Weighted cluster bounds for the Kondo lattice model on the square lattice at n = 5/6

Spin-½ electrons move on an infinite two-dimensional lattice. Each site i also has a localized spin ½, labelled i′. The bond vectors, in the lattice basis, are (1,0), (0,1). Each site has four bonds.

  H = −Σ_bonds t T_ij + Σ_sites J_K S_i·S_i′,

with T_ij = Σ_σ (c†_iσ c_jσ + h.c.), n_i = n_i↑ + n_i↓ and S_i the spin at i. Here t = 1 and J_K = 3. There are n = 5/6 electrons per site, and e is the ground-state energy per site. How well do clusters of 2 to 6 sites, and stars, bound e from below?

Bounds are rounded outwards (lower ones down, upper ones up), and levels are rounded down unless marked “about”. Unless stated otherwise, gaps and percentages come from the printed numbers.

Single bonds. Sharing each site's terms equally among its bonds writes H as a sum of two-site operators h.
  2 per cell: h = −T_12 + 0.75(S_1·S_1′ + S_2·S_2′). With N = 0 to 4 electrons the lowest levels are 0, −0.1875 − 0.125√97 ≥ −1.4187, −2.1557, −0.1875 − 0.125√97 ≥ −1.4187 and 0.
A bond holds N = 5/3 on average, and the cheapest mixture has N = 1 and 2, with weights 1/3 and 2/3, so e ≥ 2 × [1/3 × (−1.4187) + 2/3 × (−2.1557)] ≥ −3.8201.

Stars. Give each site its own terms, with μ = −1, and half of each of its bonds. Its neighbours then enter through a single orbital 2, with hopping ½√(Σt²).
  Σt² = 4 × 1², so h = −T_12 + 3 S_1·S_1′ + n_1, with lowest levels 0, −0.625 − 0.125√89 ≥ −1.8043, −1.8503, 0.375 − 0.125√233 ≥ −1.5331 and 2 for N = 0 to 4.
So e ≥ −1.8503 − 1 × 5/6 ≥ −2.6837.

Upper bounds come from trial states. Uncorrelated sites, filled at random so as to minimize just the on-site terms, have energy −1.875. A Fermi sea among frozen local spins (hardly any net spin) gives e ≤ −1.7536. Separate strips holding 3/4 of the bonds, in matrix-product states of bond dimension 120, give e ≤ −2.3668. A gap is the distance from a lower bound to −2.3668, relative to the energy −1.875 + 2.3668 = 0.4918 gained over the uncorrelated sites.

Anderson's clusters. Averaging a ground state over the lattice's symmetries keeps its energy and gives equivalent terms equal means. So if a cluster operator h has the same total coefficient, for each type of term, as one cell of H − μ Σ n_i, then e − (5/6)μ = ⟨h⟩, which is at least the lowest level λ of h over all sectors of particle number and Sᶻ. Each bound has its own best μ, and a cluster's means refer to a mixture of the lowest states of h with the right density. The table gives the lower bound on e when each total is shared equally, and when the shares are optimized. Sites are named by position, so 10 is the site at (1,0).
row | sites | shape | bonds | largest sector | equal weights | optimized | gap | seconds
(a) | 00 01 10 | path | 2 | 56 | −3.3815 | −3.2341 | 176% | <0.1
(b) | 00 01 10 11 | 4-ring | 4 | 346 | −2.9019 | −2.9019 | 109% | <0.1
(c) | 00 01 02 11 | star | 3 | 346 | −3.2056 | −2.8687 | 102% | 0.2
(d) | 00 01 02 10 11 | 4-ring, one dangling site | 5 | 2252 | −2.9169 | −2.8126 | 91% | 1
(e) | 01 10 11 12 21 | star | 4 | 2252 | −3.1151 | −2.6771 | 63% | 0.8
(f) | 00 01 02 10 11 12 | two 4-rings | 7 | 15184 | −2.7997 | −2.7497 | 78% | 45
(g) | 01 02 10 11 12 21 | 4-ring, two dangling sites | 6 | 15184 | −2.9233 | −2.6694 | 62% | 53
With equal weights (d), (e) and (g) each lose to some smaller cluster. Optimized, (e) with 5 sites beats every equal-weight row. At equal size, optimized (c) beats (b), (e) beats (d) and (g) beats (f) despite having fewer bonds.

Number the sites as listed, from 1. Row (a) has bonds 12 13. Its optimized weights, at μ = −1.21, round to
  h = −2(T_12 + T_13)/2 + 2.44 S_1·S_1′ + 0.56(S_2·S_2′ + S_3·S_3′)/2 + 0.88 n_1 + 0.33(n_2 + n_3)/2.
With 0, 1, 2, … electrons the lowest levels are about 0.00, −1.92, −2.226, −2.225, −1.89, −0.92, 2.42. The proved minimum gives e ≥ −2.2262 − 1.21 × 5/6 ≥ −3.2346. A separate certificate, not shown, has less rounded coefficients, and its own minimum over all particle numbers gives −3.2341.

Row (c) has bonds 12 23 24. Its optimized weights, at μ = −1.03, round to
  h = −2(T_12 + T_23 + T_24)/3 + 0.3(S_1·S_1′ + S_3·S_3′ + S_4·S_4′)/3 + 2.7 S_2·S_2′ + 0.19(n_1 + n_3 + n_4)/3 + 0.84 n_2.
The levels are about 0.00, −1.87, −2.012, −2.011, −2.010, −1.88, −1.75, −1.22, 2.06. The proved minimum gives e ≥ −2.0117 − 1.03 × 5/6 ≥ −2.8701. A separate certificate with less rounded coefficients gives −2.8687.

Row (d) has bonds 12 14 23 25 45. Its optimized weights, at μ = −1.21, round to
  h = −1.13(T_12 + T_25)/2 − 0.47(T_14 + T_45)/2 − 0.4 T_23 + 0.76(S_1·S_1′ + S_5·S_5′)/2 + 1.73 S_2·S_2′ + 0.1 S_3·S_3′ + 0.41 S_4·S_4′ + 0.38(n_1 + n_5)/2 + 0.6 n_2 + 0.06 n_3 + 0.17 n_4.
The levels are about 0.00, −1.28, −1.66, −1.786, −1.808, −1.805, −1.63, −1.22, −0.69, 0.14, 2.42. The proved minimum gives e ≥ −1.8080 − 1.21 × 5/6 ≥ −2.8164. A separate certificate with less rounded coefficients gives −2.8126.

Row (e) has bonds 13 23 34 35. In its certificate, at μ = −0.99, h is the sum over rows of the coefficient times the average of the operators.
operators | equal share | mean at equal shares (uncertified) | optimized coefficient, rounded
S_i·S_i′, total 3:
  S_1·S_1′, S_2·S_2′, S_4·S_4′, S_5·S_5′ | 4/5 | −0.53 | 0.18
  S_3·S_3′ | 1/5 | −0.11 | 2.82
n_i, total 0.99:
  n_1, n_2, n_4, n_5 | 4/5 | 0.82 | 0.1
  n_3 | 1/5 | 0.87 | 0.89
The terms that leave no choice add −2(T_13 + T_23 + T_34 + T_35)/4.
The levels are about 0.00, −1.78, −1.841, −1.847, −1.852, −1.853, −1.80, −1.74, −1.69, −1.33, 1.98. The proved minimum gives e ≥ −1.8532 − 0.99 × 5/6 = −2.6782. A separate certificate with less rounded coefficients gives −2.6771. Equal weights let ⟨S_3·S_3′⟩ exceed ⟨S_1·S_1′⟩ by 0.42, and the optimum brings both to about −0.49.

Reweighting (e) gains 0.4380, or 59% of its gap at equal weights. By the unrounded bounds of separate runs, reweighting only S_i·S_i′ gives 85% of that gain and only n_i gives under 1%.

The gap 0.3103 of (e) splits among the terms of H by the difference of their uncertified means:
term | coefficient per site | mean in the bound | in the best trial state | part of the gap
T_ij | −2 | 0.6086 | 0.3664 | 0.484
S_i·S_i′ | 3 | −0.4866 | −0.5447 | −0.174

Result: −2.6694 ≤ e ≤ −2.3668, a gap of 62%. The lower bound comes from row (g), by a separate certificate that is not shown.